Quantum energy of a crystal with the fluorite structure at T = 1/4

An infinite crystal has lattice vectors (0, 2, 2), (2, 0, 2) and (2, 2, 0), with A of mass 2 at (0, 0, 0) and B of mass 1 at (1, 1, 1), (3, 3, 3). Each pair along a unit vector n has energy ½κ(n·(u − u′))² in its displacements, with κ = 1 at distance √3 and κ = 1 at distance 2. With ħ and Boltzmann's constant 1, bound W, the excess of the quantum over the classical mean energy per mode.

Bounds are rounded outwards (lower ones down, upper ones up), and the gaps between them come from the printed numbers.

W is the mean of g = T(y coth y − 1), y = 2√x, over the eigenvalues x = ω² of D, the matrix of force constants with each row divided by the mass of its site. As a sum of 2Tx/(x + ν²) over Matsubara frequencies ν, g(x) has derivatives of alternating sign. Since (a − b)² ≤ 2a² + 2b² for each spring, x is at most twice the highest ω² of one atom with the rest clamped, so x ≤ 20/3.

Site A has eight springs of 1 to mass 1, so its own block of D has eigenvalues 4/3, 4/3, 4/3 and it adds to tr D² 3×(4/3)² + 8×1/2 = 28/3.
Each of the two sites B has four springs of 1 to mass 2 and six springs of 1 to mass 1, so its own block of D has eigenvalues 10/3, 10/3, 10/3 and it adds to tr D² 3×(10/3)² + 4×1/2 + 6×1 = 124/3.

For k = 0, 1, …, the moments mₖ = ⟨xᵏ⟩ begin 1, 8/3, 92/9, 1228/27, 52660/243, 781424/729, 11868514/2187, 61046336/2187. The means of (20/3 − x)xᵏ begin 4, 68/9, 68/3, 21020/243, 90592/243, 139258/81.

A Gauss, Radau or Lobatto rule replaces the spectrum by a few weighted nodes with the same moments up to order K, fixing none, one or both ends of x's range as nodes. The others are the roots of a polynomial that is orthogonal under the weight which vanishes at those ends. The rule integrates a Hermite interpolant of g, whose remainder has one sign, so rules with a node at 0 give lower bounds and the others upper bounds.
K = 1: Lobatto gives (3/5) g(0) + (2/5) g(20/3), so W ≥ 0.416.
   Gauss gives g(8/3), so W ≤ 0.569.
K = 2: Radau gives (7/23) g(0) + (16/23) g(23/6), so W ≥ 0.507.
   Radau gives (36/43) g(17/9) + (7/43) g(20/3) ≈ 0.3707 + 0.1695, so W ≤ 0.541.
K = 3: Lobatto gives (2/9) g(0) + (68/99) g(3) + (1/11) g(20/3) ≈ 0 + 0.4243 + 0.0946, so W ≥ 0.5189.
   Gauss, from the roots of 63x² − 369x + 340, gives 0.57344 g(1.1454) + 0.42656 g(4.7117) ≈ 0.1721 + 0.3565, so W ≤ 0.5286.
K = 4: Radau, from the roots of 2295x² − 15441x + 20048, gives (583/5012) g(0) + 0.53709 g(1.7574) + 0.34659 g(4.9707) ≈ 0 + 0.2253 + 0.2998, so W ≥ 0.5251.
   Radau, from the roots of 2295x² − 11943x + 9554, gives 0.5077 g(0.9873) + 0.4558 g(4.217) + 0.03651 g(20/3) ≈ 0.1350 + 0.3543 + 0.0380, so W ≤ 0.5273.
K = 5: Lobatto, from the roots of 515916x² − 3159297x + 3571271, gives 0.08858 g(0) + 0.5077239 g(1.495747) + 0.384585 g(4.62792) + 0.019112 g(20/3) ≈ 0 + 0.188240 + 0.317677 + 0.019897, so W ≥ 0.52581.
   Gauss, from the roots of 188892x³ − 1656099x² + 3906321x − 2078932, gives 0.380806 g(0.750608) + 0.35227 g(2.8232) + 0.26692 g(5.1936) ≈ 0.08040 + 0.20860 + 0.23749, so W ≤ 0.52649.

Gaps are relative to the last row's midpoint, W ≈ 0.526, and K = 9 is skipped.
K | W ≥ | W ≤ | gap/W
6 | 0.52624 | 0.52641 | 0.032%
7 | 0.526297 | 0.526346 | 0.0093%
8 | 0.526325 | 0.526338 | 0.0025%
10 | 0.5263308 | 0.5263320 | 0.00023%
11 | 0.52633115 | 0.52633148 | 6.3×10⁻⁵%
These rules and 12 exact moments took 1 s. The Wigner–Kirkwood series begins 8/9 − 368/405 + 39296/25515 − 674048/229635 ≈ −1.415, with growing terms. At K = 8, knowing only x ≤ 40/3 gives W ≤ 0.526342, and having no ceiling W ≤ 0.526346, which multiply the gap by 1.3 and 1.6.

Taking diagonal elements on B alone, with moments 1, 10/3, 124/9, 1696/27, 24476/81, 121630/81, …, bounds its kinetic energy per coordinate: 0.44176813 ≤ ⟨p²/2m⟩ ≤ 0.44176827, where classically it is 1/8.